Classical spins with off-diagonal terms on the triangular lattice, with J₁, Γ₁ and J₂

The infinite triangular lattice consists of the integer points (x, y), with metric R² = x² + xy + y². Each site has a classical unit vector S in three dimensions, and each pair of class 1 has the energy J₁ S·S′ − Γ₁ n_αn_β(S_αS′_β + S_βS′_α) and each pair of class 2 has the energy J₂ S·S′. For the separation (x, y) from S to S′, n is the shortest integer vector along (x + y, −x, −y), and α, β are the axes on which n is not zero.

class | R² | example | pairs per site
1 | 1 | (0,0) to (1,0) | 3
2 | 3 | (0,0) to (1,1) | 3

Bound the ground-state energy per site, E₀, for (J₁, Γ₁, J₂) = (2, −5, 3), (−2, 1, 2), (1, −5, −1) and (6, −1, −1).

Lower bounds given as decimals are rounded down. Gaps come from the printed bounds.

The Luttinger–Tisza method relaxes |S| = 1 on every site to ⟨|S|²⟩ = 1 on average. The energy is then a quadratic form in Fourier modes, so E₀ ≥ min λ(k), where λ is the lowest eigenvalue of Λ = ½ Σ M e^(ik·r), summed over the separations r, with M the matrix of a bond S·MS′. Here k·r = ux + vy. The nonzero upper entries are
Λ(x,x) = Λ(y,y) = Λ(z,z) = J₁(cos u + cos(u−v) + cos v) + J₂(cos(2u−v) + cos(u+v) + cos(u−2v))
Λ(x,y) = Γ₁ cos u
Λ(x,z) = Γ₁ cos v
Λ(y,z) = Γ₁ cos(u−v)

Symmetric points of the zone, with some exact eigenvalues, are:
k₁ = (0°, 0°): 3J₁ − Γ₁ + 3J₂ (×2), 3J₁ + 2Γ₁ + 3J₂
k₂ = (180°, 0°): −J₁ − Γ₁ − J₂ (×2), 2Γ₁ − J₁ − J₂
k₃ = (−120°, 120°): (6J₂ − 3J₁ − 2Γ₁)/2, (Γ₁ + 6J₂ − 3J₁)/2 (×2)

For (2, −5, 3), the largest singular value of M is 7 in class 1 and 3 in class 2, so term by term E₀ ≥ −3·7 − 3·3 = −30.
In floating point, λ = 5, −15, 7/2 at the symmetric points. The least found is −15, at k₂. A grid of N steps along each reciprocal period misses at most B(2π/N)²/8, where B sums bounds on Λ's second derivatives in those phases. With B = 64, the grids N = 8, 64, 8192 (refined only where needed, in interval arithmetic) each have the least λ = −15, and so prove E₀ ≥ −20.0, −15.078, −15.0001.
Collinear spins with periods (1,0), (−1,2), pointing along [−1,−1,1] at (0,0); [1,1,−1] at (0,1), have energies per site, coupling by coupling, of (−2, −10, −3) and E = −15. So −15.0001 ≤ E₀ ≤ −15. Relative to the size of the upper bound, the gaps were 100% (terms) and 0.00067% (Luttinger–Tisza, all from the grid and rounding).

For (−2, 1, 2), the largest singular value of M is 3 in class 1 and 2 in class 2, so term by term E₀ ≥ −3·3 − 3·2 = −15.
Here λ = −1, −1, 8 at the symmetric points. The least found is −5, at k = (90°, 0°). With B = 36, the grids N = 8, 64, 8192 each have the least λ = −5, and so prove E₀ ≥ −7.8, −5.044, −5.0001.
Collinear spins with periods (1,0), (−2,4), pointing along [1,−1,0] at (0,0), (0,1); [−1,1,0] at (0,2), (0,3), have energies (−2, −1, −2) and E = −5. So −5.0001 ≤ E₀ ≤ −5. The gaps were 200% (terms) and 0.0020% (Luttinger–Tisza, all from the grid and rounding).

For (1, −5, −1), the largest singular value of M is 6 in class 1 and 1 in class 2, so term by term E₀ ≥ −3·6 − 3·1 = −21.
Here λ = −10, −10, −7 at the symmetric points. The least found is −10, at k₁ and k₂. With B = 36, the grids N = 8, 64, 8192 each have the least λ = −10, and so prove E₀ ≥ −12.8, −10.044, −10.0001, in 0.2 s.
Parallel spins along (1,1,1) have energies (3, −10, −3) and E = −10. So −10.0001 ≤ E₀ ≤ −10. The gaps were 110% (terms) and 0.0010% (Luttinger–Tisza, all from the grid and rounding).

For (6, −1, −1), the largest singular value of M is 7 in class 1 and 1 in class 2, so term by term E₀ ≥ −3·7 − 3·1 = −24.
Here λ = 13, −7, −25/2 at the symmetric points. The least found is −12.5447, at k = (237°, 114°). With B = 40, the grids N = 8, 64, 8192 have the least λ = −11.8995, −12.54183, −12.5447, and so prove E₀ ≥ −15.0, −12.591, −12.5448. The eigenvector there is linearly polarized.
Coplanar spins with periods (1,1), (−1,2), pointing along [1,−1,0] at (0,0); [0,1,−1] at (1,0); [−1,0,1] at (0,1), have energies (−9, −1/2, −3) and E = −25/2. So −12.5448 ≤ E₀ ≤ −25/2. The gaps were 92% (terms) and 0.36% (Luttinger–Tisza).